30 particles with the Gaussian core exp(−2r²) in a periodic 2D cell

30 identical classical particles lie in a periodic cell of area 30, which is a 60° rhombus. They and their images interact by v(r) = exp(−2r²). Enclose e₀, the least value of the energy per particle e.

Bounds, including those on the frustration, are rounded outwards (lower ones down, upper ones up). Gaps come from the printed bounds.

The edges are 5.886, 5.886, and the wave exp(2πik·x) with indices (n₁ n₂) has k² = q/25.981, where q = n₁² + n₂² − n₁n₂. Take Ewald's split v = s + w with w = v and s = 0, as this Gaussian is wide, and let a hat denote the Fourier transform. Then e = b + ½ Σ s(r) + ½ Σ m ŵ(k). The first sum is over a particle's partners and images, averaged over particles, and the second over k ≠ 0, with m = |Σ exp(2πik·x)|²/900. The constant is b = [ŵ(0) − w(0)]/2 = 0.285398. Both sums are nonnegative, so e₀ ≥ 0.2853.

A Bravais lattice fits if its reciprocal basis has integer indices with determinant ±30. The best found are:
basis | q | first three r (partners) | ½ Σ m ŵ | e, at most
(3 −3) (4 6) | 27, 28 | 1.019 (2), 1.038 (2), 1.193 (2) | 0.01840 | 0.30380
(5 0) (1 6) | 25, 31 | 0.981 (2), 1.092 (2), 1.177 (2) | 0.01965 | 0.30505
(5 5) (4 −2) | 25, 28 | 0.981 (2), 1.038 (2), 1.287 (2) | 0.021764 | 0.30717
(5 0) (3 6) | 25, 27 | 0.981 (2), 1.019 (2), 1.415 (4) | 0.02308 | 0.30848
None of 304 numerical descents beats the first.

Following Delsarte and Yudin, move a function g(x) = Σ g_k cos(2πk·x)/30 from the first sum to the second. Both stay nonnegative if g lies below s summed over images and g_k ≥ −ŵ(k), and the bound rises by [g₀ − g(0)]/2. Linear programs find g, and Taylor bounds on boxes prove the inequality. Gaps are relative to the 0.0184 between b and the upper bound. Unused waves have g_k = 0, so their ½ Σ m ŵ is dropped, which is listed for the best trial on the same scale. The relaxed (dual) optimum can give an unused wave an impossible m ≤ −0.002, and the first with k² < 5.5 is named.
q up to | waves | lower bound | gap | dropped | violated | seconds
7 | 30 | no gain | – | 100% | m(10 5) = −0.029 | 0.04
16 | 60 | no gain | – | 100% | m(10 5) = −0.020 | 0.05
28 | 108 | 0.2880 | 86% | 7.6% | m(7 5) = −0.11 | 0.3
57 | 210 | 0.30137 | 13% | under 0.1% | m(9 5) = −0.067 | 0.2
84 | 312 | 0.30154 | 12% | under 0.1% | m(11 6) = −0.032 | 0.4
129 | 474 | 0.30154 | 12% | under 0.1% | m(13 9) = −0.059 | 0.3
So 0.30154 ≤ e₀ ≤ 0.30380.

Some waves of the best certificate, with m averaged over those related by symmetry (uncertified; 0 means zero within the solvers' tolerance):
indices | number | q | k | ŵ | ŵ + g_k | m, relaxed | m, trial
(1 1) | 6 | 1 | 0.196 | 1.30 | 1.15 | 0 | 0
(2 1) | 6 | 3 | 0.340 | 0.888 | 0.767 | 0 | 0
(2 2) | 6 | 4 | 0.392 | 0.735 | 0.624 | 0 | 0
(3 2) | 12 | 7 | 0.519 | 0.416 | 0.331 | 0 | 0
(3 3) | 6 | 9 | 0.589 | 0.284 | 0.212 | 0 | 0
(4 2) | 6 | 12 | 0.680 | 0.161 | 0.107 | 0 | 0
(4 3) | 12 | 13 | 0.707 | 0.133 | 0.0837 | 0 | 0
(4 4) | 6 | 16 | 0.785 | 0.0752 | 0.0378 | 0 | 0
(5 3) | 12 | 19 | 0.855 | 0.0425 | 0.0166 | 0 | 0
(5 4) | 12 | 21 | 0.899 | 0.0291 | 0.00748 | 0 | 0
(5 5) | 6 | 25 | 0.981 | 0.0136 | 0.00073 | 0 | 0
(6 3) | 6 | 27 | 1.019 | 0.00931 | 0 | 0.0056 | 0.33
(6 4) | 12 | 28 | 1.038 | 0.00770 | 0 | 0.15 | 0.17
(6 5) | 12 | 31 | 1.092 | 0.00435 | 0 | 0.35 | 0
(6 6) | 6 | 36 | 1.177 | 0.00168 | 0.00087 | 0 | 0
(7 4) | 12 | 37 | 1.193 | 0.00139 | 0.00039 | 0 | 0.17
(7 5) | 12 | 39 | 1.225 | 0.000953 | 0.00091 | 0 | 0
(7 6) | 12 | 43 | 1.286 | 0.000446 | 0.00191 | 0 | 0
Over all waves, and from unrounded values, the trial's ½ Σ (ŵ + g_k) m is 28% of the gap, with 17% from (7 4), and its pairs' s − g is the rest.

The infinite triangular crystal has e = 0.301194. This cell provably frustrates it, by between 0.00034 and 0.0027 per particle.